Temple's inequality for the Bose–Hubbard model on two tetrahedra that share an edge

The bonds ⟨ij⟩ are 1–2, 1–3, 1–4, 2–3, 2–4, 3–4, 3–5, 3–6, 4–5, 4–6, 5–6. N bosons have H = −Σ t(bᵢ†bⱼ + bⱼ†bᵢ) + Σ U nᵢ(nᵢ − 1)/2. Enclose the lowest eigenvalue E₀ for
  (a) N = 2; t = 2 on 1–2, 5–6 and 1 elsewhere; U = −2 on sites 3, 4 and 1 elsewhere
  (b) N = 2; t = 2 on 1–2, 5–6 and 3 elsewhere; U = 6 on sites 3, 4 and −2 elsewhere
  (c) N = 2; t = 1; U = −2

Bounds on energies and overlaps are rounded outwards (lower ones down, upper ones up). Percentages come from the rounded numbers as printed.

(a) Use the symmetric wavefunction ψ of the N positions, labelled by the sites' occupations. A hop from a site with n bosons then carries a factor n. No off-diagonal element is positive, so by Perron–Frobenius some ground state is nonnegative and has every symmetry. Up to the site permutations (1 5 2 6), (1 2) and (3 4), the amplitudes (with their weights) are ψ₁ on 200000 (4), ψ₂ on 110000 (4), ψ₃ on 101000 (16), ψ₄ on 100010 (8), ψ₅ on 002000 (2), ψ₆ on 001100 (2). The weight w counts the configurations that share an amplitude, times N!/Π nᵢ!. H is symmetric for the squared norm Σ wψ², and ⟨H⟩ = Σ wψ(Hψ)/Σ wψ². On the amplitudes, H acts as
  (Hψ)₁ = ψ₁ − 4ψ₂ − 4ψ₃
  (Hψ)₂ = −4ψ₁ − 4ψ₃
  (Hψ)₃ = −ψ₁ − ψ₂ − 3ψ₃ − 2ψ₄ − ψ₅ − ψ₆
  (Hψ)₄ = −4ψ₃ − 4ψ₄
  (Hψ)₅ = −8ψ₃ − 2ψ₅ − 2ψ₆
  (Hψ)₆ = −8ψ₃ − 2ψ₅

Delete row and column 3. What is left maps (1, 1, 1, 2, 1) to (−3, −4, −4, −6, −4), so none of its levels is below the smallest entry-by-entry ratio of the second vector to the first (Barta). By interlacing, the second level of these equations is at least β = −4. Then ⟨(H − E₀)(H − β)⟩ ≥ 0 gives E₀ ≥ ⟨H⟩ − σ²/(β − ⟨H⟩), for a state of variance σ² with ⟨H⟩ < β (Temple), while E₀ ≤ ⟨H⟩.

ψ = (2, 2, 3, 2, 4, 3) has Hψ = (−18, −20, −24, −20, −38, −32), and
  ⟨ψ|ψ⟩ = 16 + 16 + 144 + 32 + 32 + 18 = 258
  ⟨ψ|Hψ⟩ = −144 − 160 − 1152 − 320 − 304 − 192 = −2272
  ⟨Hψ|Hψ⟩ = 1296 + 1600 + 9216 + 3200 + 2888 + 2048 = 20248
So ⟨H⟩ = −2272/258 = −1136/129 ≤ −8.8062 and σ² = 20248/258 − (2272/258)² ≈ 0.9314. In terms of the three sums, Temple's bound is (β⟨ψ|Hψ⟩ − ⟨Hψ|Hψ⟩)/(β⟨ψ|ψ⟩ − ⟨ψ|Hψ⟩), so E₀ ≥ [−4·(−2272) − 20248]/[−4·258 + 2272] = −9.

ψ = (7, 8, 10, 8, 15, 12) has Hψ = (−65, −68, −88, −72, −134, −110), and
  ⟨ψ|ψ⟩ = 196 + 256 + 1600 + 512 + 450 + 288 = 3302
  ⟨ψ|Hψ⟩ = −1820 − 2176 − 14080 − 4608 − 4020 − 2640 = −29344
  ⟨Hψ|Hψ⟩ = 16900 + 18496 + 123904 + 41472 + 35912 + 24200 = 260884
So ⟨H⟩ = −29344/3302 ≤ −8.8867 and σ² = 260884/3302 − (29344/3302)² ≈ 0.0338. Then E₀ ≥ [−4·(−29344) − 260884]/[−4·3302 + 29344] ≥ −8.8937. This state's squared overlap with the ground state is at least (β − ⟨H⟩)/(β − E₀) (Eckart), and so by the lower bound at least 0.998.

Hence −8.8937 ≤ E₀ ≤ −8.8867, a gap of 0.10% of the trial energy's depth below the best unsymmetrized configuration (at −2). Numerically (uncertified) E₀ ≈ −8.88966, so the lower bound has 58% of the slack.

(b) Now
  (Hψ)₁ = −2ψ₁ − 4ψ₂ − 12ψ₃
  (Hψ)₂ = −4ψ₁ − 12ψ₃
  (Hψ)₃ = −3ψ₁ − 3ψ₂ − 5ψ₃ − 6ψ₄ − 3ψ₅ − 3ψ₆
  (Hψ)₄ = −12ψ₃ − 4ψ₄
  (Hψ)₅ = −24ψ₃ + 6ψ₅ − 6ψ₆
  (Hψ)₆ = −24ψ₃ − 6ψ₅

Delete row and column 3. What is left maps (5, 4, 1, 2, 3) to (−26, −20, −4, −6, −12), so β = −26/5.

ψ = (2, 2, 3, 2, 3, 4) has Hψ = (−48, −44, −60, −44, −78, −90), and
  ⟨ψ|ψ⟩ = 16 + 16 + 144 + 32 + 18 + 32 = 258
  ⟨ψ|Hψ⟩ = −384 − 352 − 2880 − 704 − 468 − 720 = −5508
  ⟨Hψ|Hψ⟩ = 9216 + 7744 + 57600 + 15488 + 12168 + 16200 = 118416
So ⟨H⟩ = −5508/258 = −918/43 ≤ −21.3488 and σ² = 118416/258 − (5508/258)² ≈ 3.2039. Then E₀ ≥ [−(26/5)·(−5508) − 118416]/[−(26/5)·258 + 5508] ≥ −21.5473.

ψ = (8, 7, 10, 7, 12, 15) has Hψ = (−164, −152, −218, −148, −258, −312), and
  ⟨ψ|ψ⟩ = 256 + 196 + 1600 + 392 + 288 + 450 = 3182
  ⟨ψ|Hψ⟩ = −5248 − 4256 − 34880 − 8288 − 6192 − 9360 = −68224
  ⟨Hψ|Hψ⟩ = 107584 + 92416 + 760384 + 175232 + 133128 + 194688 = 1463432
So ⟨H⟩ = −68224/3182 ≤ −21.4406 and σ² = 1463432/3182 − (68224/3182)² ≈ 0.2100. Then E₀ ≥ [−(26/5)·(−68224) − 1463432]/[−(26/5)·3182 + 68224] ≥ −21.4536. This state's squared overlap with the ground state is at least 0.999.

Hence −21.4536 ≤ E₀ ≤ −21.4406, a gap of 0.067% of the trial energy's depth below the best unsymmetrized configuration (at −2). Numerically E₀ ≈ −21.4479, so the upper bound has 56% of the slack.

(c) Now
  (Hψ)₁ = −2ψ₁ − 2ψ₂ − 4ψ₃
  (Hψ)₂ = −2ψ₁ − 4ψ₃
  (Hψ)₃ = −ψ₁ − ψ₂ − 2ψ₃ − 2ψ₄ − ψ₅ − ψ₆
  (Hψ)₄ = −4ψ₃ − 2ψ₄
  (Hψ)₅ = −8ψ₃ − 2ψ₅ − 2ψ₆
  (Hψ)₆ = −8ψ₃ − 2ψ₅

Delete row and column 3. What is left maps (3, 2, 1, 3, 2) to (−10, −6, −2, −10, −6), so β = −10/3.

ψ = (2, 1, 2, 1, 4, 3) has Hψ = (−14, −12, −16, −10, −30, −24), and
  ⟨ψ|ψ⟩ = 16 + 4 + 64 + 8 + 32 + 18 = 142
  ⟨ψ|Hψ⟩ = −112 − 48 − 512 − 80 − 240 − 144 = −1136
  ⟨Hψ|Hψ⟩ = 784 + 576 + 4096 + 800 + 1800 + 1152 = 9208
So ⟨H⟩ = −1136/142 = −8 and σ² = 9208/142 − (1136/142)² ≈ 0.8451. Then E₀ ≥ [−(10/3)·(−1136) − 9208]/[−(10/3)·142 + 1136] = −4066/497 ≥ −8.1811.

ψ = (8, 6, 9, 6, 16, 13) has Hψ = (−64, −52, −73, −48, −130, −104), and
  ⟨ψ|ψ⟩ = 256 + 144 + 1296 + 288 + 512 + 338 = 2834
  ⟨ψ|Hψ⟩ = −2048 − 1248 − 10512 − 2304 − 4160 − 2704 = −22976
  ⟨Hψ|Hψ⟩ = 16384 + 10816 + 85264 + 18432 + 33800 + 21632 = 186328
So ⟨H⟩ = −22976/2834 ≤ −8.1072 and σ² = 186328/2834 − (22976/2834)² ≈ 0.0195. Then E₀ ≥ [−(10/3)·(−22976) − 186328]/[−(10/3)·2834 + 22976] ≥ −8.1114. This state's squared overlap with the ground state is at least 0.999.

Hence −8.1114 ≤ E₀ ≤ −8.1072, a gap of 0.069% of the trial energy's depth below the best unsymmetrized configuration (at −2). Numerically E₀ ≈ −8.10959, so the upper bound has 57% of the slack.